Contact wells on a network of wires

(a) A network has the vertices A, B, wires of lengths AB = 2, and one infinite lead at B. A continuous ψ on it has the energy ∫ψ′² − Σgᵢψ(i)², with g = (1, 1) at the vertices. Enclose the lowest energy E₀.
(b) As in (a), with g = (1, 2).
(c) As in (a), with g = (1, 3).

Bounds are rounded outwards (lower ones down, upper ones up). Gaps and percentages come from the rounded numbers as printed.

(a) At fixed values v on the wells, the least ∫(ψ′² + κ²ψ²) is κv·Mv. A stretch of length L adds coth κL to M's diagonal at both ends and −1/sinh κL between them, and a half-line adds 1. So E₀ ≥ −κ² exactly when κM − diag g ≥ 0, and as no off-diagonal entry is positive it is enough that κ(Mv)ᵢ ≥ gᵢvᵢ for one positive v. Rational e^κ makes M rational.

κ = ln(7/2) gives (coth, 1/sinh) = (2417/2385, 392/2385) for L = 2. With v = (1, 1),
  (45/53) ln(7/2) ≥ 1, as (Mv)₁ = 2417/2385 − 392/2385 = 45/53
  (98/53) ln(7/2) ≥ 1, as (Mv)₂ = −392/2385 + 4802/2385 = 98/53
so E₀ ≥ −ln²(7/2) > −1.570.

κ = ln 3 gives (coth, 1/sinh) = (41/40, 9/40) for L = 2. With v = (2, 1),
  (73/40) ln 3 ≥ 2, as (Mv)₁ = 41/20 − 9/40 = 73/40
  (63/40) ln 3 ≥ 1, as (Mv)₂ = −9/20 + 81/40 = 63/40
so E₀ ≥ −ln²3 > −1.207.

κ = ln(11/4) gives (coth, 1/sinh) = (14897/14385, 3872/14385) for L = 2. Then v = (3, 1) has Mv = (40819/14385, 17666/14385), and κv·Mv = (40819/4795 + 17666/14385) ln(11/4) < 9 + 1 = Σgv². So E₀ ≤ −ln²(11/4) < −1.023.

So −1.207 ≤ E₀ ≤ −1.023, a gap of 17% of |E₀|. Numerically (uncertified) E₀ ≈ −1.0629. On the same scale the lower bounds −1.570 and −1.207 miss it by 48% and 14%, and the upper by 3.8%.

(b) κ = ln(10/3) gives (coth, 1/sinh) = (10081/9919, 1800/9919) for L = 2. With v = (1, 1),
  (91/109) ln(10/3) ≥ 1, as (Mv)₁ = 10081/9919 − 1800/9919 = 91/109
  (200/109) ln(10/3) ≥ 2, as (Mv)₂ = −1800/9919 + 20000/9919 = 200/109
so E₀ ≥ −ln²(10/3) > −1.450.

κ = ln 3 gives (coth, 1/sinh) = (41/40, 9/40) for L = 2. Then v = (1, 1) has Mv = (4/5, 9/5), and κv·Mv = (4/5 + 9/5) ln 3 < 1 + 2 = Σgv². So E₀ ≤ −ln²3 < −1.206.

So −1.450 ≤ E₀ ≤ −1.206, a gap of 19% of |E₀|. Numerically (uncertified) E₀ ≈ −1.3170. On the same scale the lower bound misses it by 10%, and the upper by 8.4%.

(c) κ = ln 5 gives (coth, 1/sinh) = (313/312, 25/312) for L = 2. With v = (1, 1),
  (12/13) ln 5 ≥ 1, as (Mv)₁ = 313/312 − 25/312 = 12/13
  (25/13) ln 5 ≥ 3, as (Mv)₂ = −25/312 + 625/312 = 25/13
so E₀ ≥ −ln²5 > −2.60.

κ = ln(9/2) gives (coth, 1/sinh) = (6577/6545, 648/6545) for L = 2. Then v = (1, 2) has Mv = (5281/6545, 25596/6545), and κv·Mv = (5281/6545 + 51192/6545) ln(9/2) < 1 + 12 = Σgv². So E₀ ≤ −ln²(9/2) < −2.26.

So −2.60 ≤ E₀ ≤ −2.26, a gap of 15% of |E₀|. Numerically (uncertified) E₀ ≈ −2.301. On the same scale the lower bound misses it by 13%, and the upper by 1.8%.